The hyperfine ground state of an organic radical with 25 nuclei

A spin 1/2, S₁, has H = Σ A S₁·I (model values, MHz) with 4 × ¹H (I = 1/2, A = 30), 2 × ¹⁴N (I = 1, A = 20), 1 × ¹⁴N (I = 1, A = 15), 4 × ¹H (I = 1/2, A = 10), 2 × ¹H (I = 1/2, A = 3), 4 × ¹H (I = 1/2, A = 2), 2 × ¹H (I = 1/2, A = 1) and 6 × ¹H (I = 1/2, A = −8). Bound the lowest energy E₀.

Bounds are rounded outwards (lower ones down, upper ones up), term by term in the sums for δ. Errors come from the printed bounds.

E₀ is at least the sum of the minima of H's parts, and for spins a ≤ b a dot product lies between −a(b+1) and ab. Nucleus by nucleus, E₀ ≥ −4×30×(1/2)×(1/2 + 1) − 2×20×(1/2)×(1 + 1) − 15×(1/2)×(1 + 1) − 4×10×(1/2)×(1/2 + 1) − 2×3×(1/2)×(1/2 + 1) − 4×2×(1/2)×(1/2 + 1) − 2×1×(1/2)×(1/2 + 1) − 6×8×(1/2)×(1/2) = −199.

Call the groups' total spins S₂ to S₉. A star of bonds has no sign problem, so by Perron–Frobenius the ground state has each at its largest size, K = 4×1/2 = 2 for S₂, 2×1 = 2 for S₃, 1 for S₄, 4×1/2 = 2 for S₅, 2×1/2 = 1 for S₆, 4×1/2 = 2 for S₇, 2×1/2 = 1 for S₈ and 6×1/2 = 3 for S₉. Lieb–Mattis gives its total spin, S = |2 + 2 + 1 + 2 + 1 + 2 + 1 − 3 − 1/2| = 15/2. The collinear state gives E₀ ≤ −(1/2)×(30×2 + 20×2 + 15×1 + 10×2 + 3×1 + 2×2 + 1×1 + 8×3) = −83.5, and group by group E₀ ≥ −30×(1/2)×(2 + 1) − 20×(1/2)×(2 + 1) − 15×(1/2)×(1 + 1) − 10×(1/2)×(2 + 1) − 3×(1/2)×(1 + 1) − 2×(1/2)×(2 + 1) − 1×(1/2)×(1 + 1) − 8×(1/2)×3 = −124.

Slice the couplings into nested layers, each with one coupling to a sum of spins S(…):
  10 S₁·S₂ ≥ −10×(1/2)×(2 + 1) = −15
  5 S₁·S(2,3) ≥ −5×(1/2)×(4 + 1) = −12.5
  5 S₁·S(2,3,4) ≥ −5×(1/2)×(5 + 1) = −15
  7 S₁·S(2,3,4,5) ≥ −7×(1/2)×(7 + 1) = −28
  S₁·S(2…6) ≥ −1×(1/2)×(8 + 1) = −4.5
  S₁·S(2…7) ≥ −1×(1/2)×(10 + 1) = −5.5
  S₁·S(2…8) ≥ −1×(1/2)×(11 + 1) = −6
  −8 S₁·S₉ ≥ −8×(1/2)×3 = −12
So E₀ ≥ −98.5.

The negative couplings give at least −12, and the positive ones can be treated better. For spin 1/2 and A > 0 the ground state has every group up and the central spin down, mixed with single flip-flops. Its energy is −ΣAK/2 − δ, where the secular equation reads δ = Σ A²K/(2ΣAK + 2δ − A). Here 2ΣAK = 286 and A²K = 30²×2 = 1800, 20²×2 = 800, 15²×1 = 225, 10²×2 = 200, 3²×1 = 9, 2²×2 = 8, 1²×1 = 1. The right side falls with δ, so upper and lower bounds alternate, starting from half the largest A:
  δ ≤ 15 gives δ ≥ 1800/286 + 800/296 + 225/301 + 200/306 + 9/313 + 8/314 + 1/315 ≥ 6.29 + 2.7 + 0.74 + 0.65 + 0.02 + 0.02 + 0.003 = 10.423
  δ ≥ 10.423 gives δ ≤ 1800/276.846 + 800/286.846 + 225/291.846 + 200/296.846 + 9/303.846 + 8/304.846 + 1/305.846 ≤ 6.51 + 2.79 + 0.78 + 0.68 + 0.03 + 0.03 + 0.004 = 10.824
  δ ≤ 10.824 gives δ ≥ 1800/277.648 + 800/287.648 + 225/292.648 + 200/297.648 + 9/304.648 + 8/305.648 + 1/306.648 ≥ 6.483 + 2.781 + 0.768 + 0.671 + 0.029 + 0.026 + 0.003 = 10.761
  δ ≥ 10.761 gives δ ≤ 1800/277.522 + 800/287.522 + 225/292.522 + 200/297.522 + 9/304.522 + 8/305.522 + 1/306.522 ≤ 6.486 + 2.783 + 0.77 + 0.673 + 0.03 + 0.027 + 0.004 = 10.773
So E₀ ≥ −12 − (286/4 + 10.773) = −94.273.

From above, couple spins of sizes a and b to c (a ⊗ b → c), step by step. In a coupled state Sᵢ acts as gᵢS(X) (projection theorem), with g = 1 at first. Joining X to Y adds the energy G times the product S(X)·S(Y), where G = Σ A gᵢgⱼ over the bonds between them:
  Align S(1,9) to 7/2: g = 1/7 for spin 1/2 and 6/7 for spin 3, inner bonds −8×1.5 = −12.
  Align S(2,3,4,5) to 7: g = 1/7 for spin 1 and 2/7 for spin 2.
  Align S(6,7,8) to 4: g = 1/4 for spin 1 and 1/2 for spin 2.
  S(1,9) with S(2,3,4,5), 7/2 ⊗ 7 → 7/2: product (15.75 − 15.75 − 56)/2 = −28, G = 30×(1/7)×(2/7) + 20×(1/7)×(2/7) + 15×(1/7)×(1/7) + 10×(1/7)×(2/7) = 135/49, energy −540/7; g scales by (15.75 − 28)/15.75 = −7/9 and 16/9.
  S(1…5,9) with S(6,7,8), 7/2 ⊗ 4 → 15/2: product (63.75 − 15.75 − 20)/2 = 14, G = 3×(−1/9)×(1/4) + 2×(−1/9)×(1/2) + 1×(−1/9)×(1/4) = −2/9, energy −28/9.
So E₀ ≤ −12 − 540/7 − 28/9 = −5812/63, with S = 15/2.

Diagonalizing 3648 states certifies −93.926 ≤ E₀ ≤ −93.925 MHz. Measured from the upper end, and relative to the 10.425 that it gains below the collinear state, the errors are 1008% for nuclei, 288% for groups, 44% for layers, 3.3% for δ and 16% for the coupled state. At total Sᶻ = 15/2, ⟨Sᶻ⟩ ≈ −0.407 for S₁, 1.815 for S₂, 1.851 for S₃, 0.936 for S₄, 1.901 for S₅, 0.985 for S₆, 1.983 for S₇, 0.997 for S₈ and −2.561 for S₉.